An electron and two charges in a hard ellipse

Let r₁ and r₂ be the distances from z = −0.25 and z = 0.25 on the axis. An electron is kept to r₁ + r₂ < 2.5, with ψ = 0 on the boundary and H = −½∇² + 1/r₁ − 1/r₂, in effective atomic units. Enclose E, the lowest level that is even in y, in the continuum (y, z) plane.

Bounds are rounded outwards (lower ones down, upper ones up), as are the least and greatest ratios before they are added. Gaps come from the printed numbers.

Removing the wall and the repulsion gives E ≥ −2.

With ξ, η = (r₁ ± r₂)/0.5 and ψ = f(ξ)g(η), 2r₁r₂(H − ε)ψ/ψ = α(ξ) + β(η), where
  αf = (1 − ξ²)f″ − ξf′ − 0.125εξ²f,
  βg = (η² − 1)g″ + ηg′ + (0.125εη² − η)g.
For positive f and g that vanish at the wall, min α + min β ≥ 0 proves E ≥ ε, and max α + max β ≤ 0 proves E ≤ ε, since (H − ε)ψ/ψ then has one sign (Barta). Put ξ = 1 + 4t in f and η = 1 − 2t in g, with derivatives in t from now on. When a quotient's numerator and denominator are expanded in t^j(1 − t)^(n − j), it is a weighted mean of the ratios of their coefficients.

At ε = 0.1:
  αf = −(½t + t²)f″ − (0.25 + t)f′ − (0.0125 + 0.1t + 0.2t²)f, and a finite α needs f″(1) = −(5/6)f′(1),
  f = (1 − t)(20 − 13t + 7t² − 2t³) = 20 − 33t + 20t² − 9t³ + 2t⁴,
  α = (8 + 9.4125t − 37.7875t² + 33.925t³ − 1.2t⁴ + 0.4t⁵)/(20 − 13t + 7t² − 2t³),
  with ratios 8/20 ≈ 0.4000, 49.4125/87 ≈ 0.5680, 79.8625/155 ≈ 0.5152, 57.0375/141 ≈ 0.4045, 30.9375/65 ≈ 0.4760, 12.75/12 ≈ 1.0625.
  βg = −(t − t²)g″ − (0.5 − t)g′ − (0.9875 − 1.95t − 0.05t²)g,
  g = 16 − 19t + 7t² − t³,
  β = (−6.3 + 9.9625t − 7.6625t² + 4.6875t³ − 1.6t⁴ − 0.05t⁵)/(16 − 19t + 7t² − t³),
  with ratios −6.3/16 ≈ −0.3938, −21.5375/61 ≈ −0.3531, −30.8125/91 ≈ −0.3386, −21.525/66 ≈ −0.3261, −6.8625/23 ≈ −0.2984, −0.9625/3 ≈ −0.3208.
Since 0.400 − 0.394 > 0, E ≥ 0.1.

At ε = 0.6:
  αf = −(½t + t²)f″ − (0.25 + t)f′ − (0.075 + 0.6t + 1.2t²)f,
  f = (1 − t)(18 − 9t + 7t² − 7t³ + 4t⁴ − t⁵) = 18 − 27t + 16t² − 14t³ + 11t⁴ − 5t⁵ + t⁶,
  α = (5.4 − 0.375t − 18.475t² + 54.375t³ − 77t⁴ + 42.075t⁵ − 4.2t⁶ + 1.2t⁷)/(18 − 9t + 7t² − 7t³ + 4t⁴ − t⁵),
  with ratios 5.4/18 ≈ 0.3000, 37.425/117 ≈ 0.3199, 92.675/331 ≈ 0.2800, 145.375/523 ≈ 0.2780, 137.25/496 ≈ 0.2767, 60.35/282 ≈ 0.2140, 9.625/89 ≈ 0.1081, 3/12 ≈ 0.2500.
  βg = −(t − t²)g″ − (0.5 − t)g′ − (0.925 − 1.7t − 0.3t²)g,
  g = 28 − 33t + 11t² − t³,
  β = (−9.4 + (97/8)t − 6.375t² + 0.725t³ + 1.6t⁴ − 0.3t⁵)/(28 − 33t + 11t² − t³),
  with ratios −9.4/28 ≈ −0.3357, −34.875/107 ≈ −0.3259, −51.875/159 ≈ −0.3263, −39.65/114 ≈ −0.3478, −14.575/39 ≈ −0.3737, −1.625/5 ≈ −0.3250.
Since 0.320 − 0.325 < 0, E ≤ 0.6.

Polynomials fitted to flatten α and β do better, and are checked exactly. Numerical solutions guide the fits and each ε. The ranges are taken at ε ≈ E, and gaps are relative to the rise 2.44 above the free level for charge 1. Degrees 2 and 3 gave no enclosure.
degree | range of α | range of β | lower | upper | relative gap | seconds
4 | 0.083 | 6.6e-5 | 0.24 | 0.67 | 0.18 | 0.1
6 | 0.0094 | 4.2e-9 | 0.409 | 0.458 | 0.020 | 0.2
8 | 8.5e-4 | 6.1e-12 | 0.4336 | 0.4377 | 0.0017 | 0.1
11 | 2.0e-5 | 5.0e-16 | 0.435657 | 0.435755 | 4.0e-5 | 0.2
15 | 1.3e-7 | 4.0e-16 | 0.43570641 | 0.43570701 | 2.5e-7 | 0.3
α and β approach the separation constants 0.3465 and −0.3465 (uncertified).

Scaling the wall and both foci together:
focus's z | lower | upper
0.175 | 2.3653 | 2.3654
0.225 | 0.8682 | 0.8683
0.25 | 0.4357 | 0.4358
0.35 | −0.4668 | −0.4667